Building Bazley's bound for ¹A′, ³A′ and ³A″ in HeH₃³⁺ (butterfly, R = 1.5 bohr)

Two electrons move in the continuum around fixed nuclei: two equilateral triangles of side R share the edge He–H(1) and have their tips at H(2) and H(3), with a dihedral angle of 120°, where R = 1.5. In atomic units Ĥ = h₁ + h₂ + 1/r₁₂, with h = −∇²/2 − 2/r_He − 1/r_H(1) − 1/r_H(2) − 1/r_H(3). Energies omit the nuclear repulsion, 2·1/1.5 + 3·2/1.5 + 1/2.25 ≈ 5.778. The point group is Cs, with He at (−0.46, −0.47, 0), H(1) at (0.08, 0.93, 0), H(2) at (0.42, 0, 1.13) and H(3) at (0.42, 0, −1.13). In each of the sectors ¹A′ (totally symmetric), ³A′ and ³A″ (transforming like z), the levels are E₀ ≤ E₁ ≤ …, with each multiplet counted once. Which configurations carry the lower bound on E₀?

Bounds are rounded outwards (lower ones down, upper ones up). Gaps and percentages come from the printed numbers.

The states of h below −0.62 are counted by the eigenvalues above 1 of its Birman–Schwinger kernel. Expanding that in 2024 Sturmians, with a bound on the rest, shows that eigenvalue number 30 is at most 0.956, so there are only 29: 19×a′ + 10×a″. Gaussian orbitals |i⟩ approximate those, and 5×a′ + 2×a″ more, marked °, allow for correlation. Bounds on their residuals prove h ≥ Σ eᵢ|i⟩⟨i| − 0.62(1 − P), where P projects on all 36. These are the main ones used below, with their radius about the centre of charge, their mean inverse distance from each kind of centre (which shows where they sit) and their e:

orbital | √⟨r²⟩ | ⟨1/r_He⟩ | ⟨1/r_H(1)⟩ | ⟨1/r_H(2)⟩ | e
1a′ | 0.966 | 1.86 | 0.79 | 0.74 | −4.109
2a′ | 1.37 | 1.03 | 1.11 | 0.73 | −2.713
1a″ | 1.53 | 0.71 | 0.65 | 0.95 | −2.504
3a′ | 1.63 | 0.71 | 0.77 | 0.68 | −2.175
4a′ | 2.2 | 0.67 | 0.52 | 0.52 | −1.718
5a′ | 2.2 | 0.56 | 0.60 | 0.57 | −1.489
2a″ | 2.3 | 0.56 | 0.48 | 0.53 | −1.386
6a′ | 2.5 | 0.52 | 0.53 | 0.46 | −1.318
8a′ | 3.0 | 0.47 | 0.47 | 0.38 | −1.212
4a″ | 3.3 | 0.39 | 0.36 | 0.42 | −1.160
10a′ | 4.3 | 0.36 | 0.30 | 0.30 | −0.918
10a″ | 5.7 | 0.24 | 0.23 | 0.25 | −0.678
20a′° | 2.8 | 1.08 | 0.54 | 0.63 | −0.443

Without repulsion a configuration has its bare energy, the sum of its e. A state with an electron outside P is only known to lie above −4.109 − 0.62 = −4.729, a ceiling on every bound from these orbitals. Bazley's projection restores part of the repulsion: by Cauchy–Schwarz, 1/r₁₂ is at least the operator that is (Q r₁₂ Q)⁻¹ on a set Q of configurations and 0 elsewhere, so that replacement lowers every level. A bound is set either by an eigenvalue of the matrix inside Q or by something left outside. Q starts from the lowest configuration. Each later step adds the lowest one outside if that holds the bound down, and otherwise the one that gains most at that step. The first few give a certificate: with their bare energies D on a diagonal and a rounded matrix M ≥ Q r₁₂ Q, completing squares in D + M⁻¹ − x leaves as many negative ones as there are eigenvalues below x. That is done with the exact M⁻¹ and shown rounded, without terms under 0.0005, and rounding M and x can leave it a little below the table's row for the same configurations. The conclusions use each table's last row, and not these short certificates.

¹A′ has 24·25/2 (a′⊗a′) + 12·13/2 (a″⊗a″) = 378 configurations. From above, 256 correlated Gaussians give −7.1598, which leaves 1.0582 to recover from bare (1a′)².

added to Q | its bare energy | bound set by | E₀ ≥ | recovered
(1a′)² | −4.109 − 4.109 = −8.218 | Q's matrix | −7.335 | 83.4%
1a′ 4a′ | −4.109 − 1.718 = −5.827 | Q's matrix | −7.314 | 85.4%
1a′ 2a′ | −4.109 − 2.713 = −6.822 | Q's matrix | −7.301 | 86.7%
(2a′)² | −2.713 − 2.713 = −5.426 | Q's matrix | −7.290 | 87.7%
1a′ 20a′° | −4.109 − 0.443 = −4.552 | Q's matrix | −7.283 | 88.4%
1a′ 10a′ | −4.109 − 0.918 = −5.027 | Q's matrix | −7.273 | 89.3%
(1a″)² | −2.504 − 2.504 = −5.008 | Q's matrix | −7.269 | 89.7%
all 378 |  | Q's matrix | −7.217 | 94.6%

For the first three, with x = −7.303:

rows of M | rows of M⁻¹, to four decimals | diagonal of D + M⁻¹ − x
1.133  −0.268  −0.243 | 0.9416  0.1111  0.1523 | 0.0266
−0.268  2.125  0.107 | 0.1111  0.4855  −0.0175 | 1.9615
−0.243  0.107  1.424 | 0.1523  −0.0175  0.7296 | 1.2106

The quadratic form is about 1.961(v₂ + 0.057v₁ − 0.009v₃)² + 1.210(v₃ + 0.127v₁)² + 0.0008v₁². Outside Q nothing is below 1a′ 3a′ at −6.284, so E₀ ≥ −7.303, against the table's −7.301.

³A′ has 24·23/2 (a′⊗a′) + 12·11/2 (a″⊗a″) = 342 configurations. From above, 256 correlated Gaussians give −6.2029, which leaves 0.6191 to recover from bare 1a′ 2a′.

added to Q | its bare energy | bound set by | E₀ ≥ | recovered
1a′ 2a′ | −4.109 − 2.713 = −6.822 | 1a′ 3a′ | −6.284 | 86.9%
1a′ 3a′ | −4.109 − 2.175 = −6.284 | Q's matrix | −6.262 | 90.5%
2a′ 4a′ | −2.713 − 1.718 = −4.431 | Q's matrix | −6.257 | 91.3%
2a′ 5a′ | −2.713 − 1.489 = −4.202 | Q's matrix | −6.253 | 91.9%
1a′ 8a′ | −4.109 − 1.212 = −5.321 | Q's matrix | −6.250 | 92.4%
1a′ 6a′ | −4.109 − 1.318 = −5.427 | Q's matrix | −6.247 | 92.9%
2a′ 20a′° | −2.713 − 0.443 = −3.156 | Q's matrix | −6.244 | 93.4%
all 342 |  | Q's matrix | −6.218 | 97.6%

For the first three, with x = −6.258:

rows of M | rows of M⁻¹, to four decimals | diagonal of D + M⁻¹ − x
1.787  −0.002  −0.220 | 0.5657  0.0003  0.0495 | 0.0017
−0.002  1.877  0.010 | 0.0003  0.5328  −0.0021 | 0.5068
−0.220  0.010  2.513 | 0.0495  −0.0021  0.4023 | 2.2293

The quadratic form is about 2.229(v₃ + 0.022v₁ − 0.001v₂)² + 0.507(v₂ + 0.001v₁)² + 0.0006v₁². Outside Q nothing is below 1a′ 4a′ at −5.827, so E₀ ≥ −6.258, against the table's −6.257.

³A″ has 24·12 (a′⊗a″) = 288 configurations. From above, 256 correlated Gaussians give −6.0122, which leaves 0.6008 to recover from bare 1a′ 1a″.

added to Q | its bare energy | bound set by | E₀ ≥ | recovered
1a′ 1a″ | −4.109 − 2.504 = −6.613 | Q's matrix | −6.072 | 90.0%
1a″ 4a′ | −2.504 − 1.718 = −4.222 | Q's matrix | −6.062 | 91.7%
1a′ 4a″ | −4.109 − 1.160 = −5.269 | Q's matrix | −6.055 | 92.9%
2a′ 2a″ | −2.713 − 1.386 = −4.099 | Q's matrix | −6.052 | 93.4%
1a″ 20a′° | −2.504 − 0.443 = −2.947 | Q's matrix | −6.050 | 93.7%
1a″ 10a′ | −2.504 − 0.918 = −3.422 | Q's matrix | −6.047 | 94.2%
1a′ 10a″ | −4.109 − 0.678 = −4.787 | Q's matrix | −6.046 | 94.4%
all 288 |  | Q's matrix | −6.031 | 96.9%

For the first three, with x = −6.055:

rows of M | rows of M⁻¹, to four decimals | diagonal of D + M⁻¹ − x
1.846  −0.332  −0.334 | 0.5633  0.0646  0.0552 | 0.0053
−0.332  2.770  0.144 | 0.0646  0.3693  −0.0097 | 2.2023
−0.334  0.144  3.242 | 0.0552  −0.0097  0.3146 | 1.1006

The quadratic form is about 2.202(v₂ + 0.029v₁ − 0.004v₃)² + 1.101(v₃ + 0.050v₁)² + 0.0006v₁². Outside Q nothing is below 1a′ 2a″ at −5.495, so E₀ ≥ −6.055.

Taking out of the full Q every configuration with an orbital of one symmetry lowers the bounds by:

orbitals | ¹A′ | ³A′ | ³A″
a′ | 1.001 (to bare (1a′)²) | 0.604 (to bare 1a′ 2a′) | 0.582 (to bare 1a′ 1a″)
a″ | 0.014 | 0.004 | 0.582 (to bare 1a′ 1a″)

The full bounds took 33 s. In the vector that attains each (uncertified), the slack comes from the projected repulsion and from replacing h by e. Those two parts reach from the unrounded bound up to that vector's own true energy, and so need not add up to the gap to the Gaussians' upper bound. That gap is also given relative to the ionization energy (the ion's ground energy, from a separate trial function, less this level's upper bound: −4.108 + 7.159 = 3.051 for ¹A′, −4.108 + 6.202 = 2.094 for ³A′, −4.108 + 6.012 = 1.904 for ³A″).

sector | leading weights | true − projected repulsion | ⟨h₁ + h₂⟩ − bare | gap
¹A′ | (1a′)² 0.962, 1a′ 2a′ 0.022, 1a′ 4a′ 0.0065 | 0.9923 − 0.9270 = 0.0653 | 0.0040 | 0.0572 (1.9%)
³A′ | 1a′ 2a′ 0.991, 1a′ 6a′ 0.0019, 1a′ 8a′ 0.0014 | 0.6026 − 0.5881 = 0.0145 | 0.0029 | 0.0151 (0.72%)
³A″ | 1a′ 1a″ 0.991, 1a′ 4a″ 0.0037, 1a″ 4a′ 0.0013 | 0.5865 − 0.5673 = 0.0192 | 0.0032 | 0.0188 (0.99%)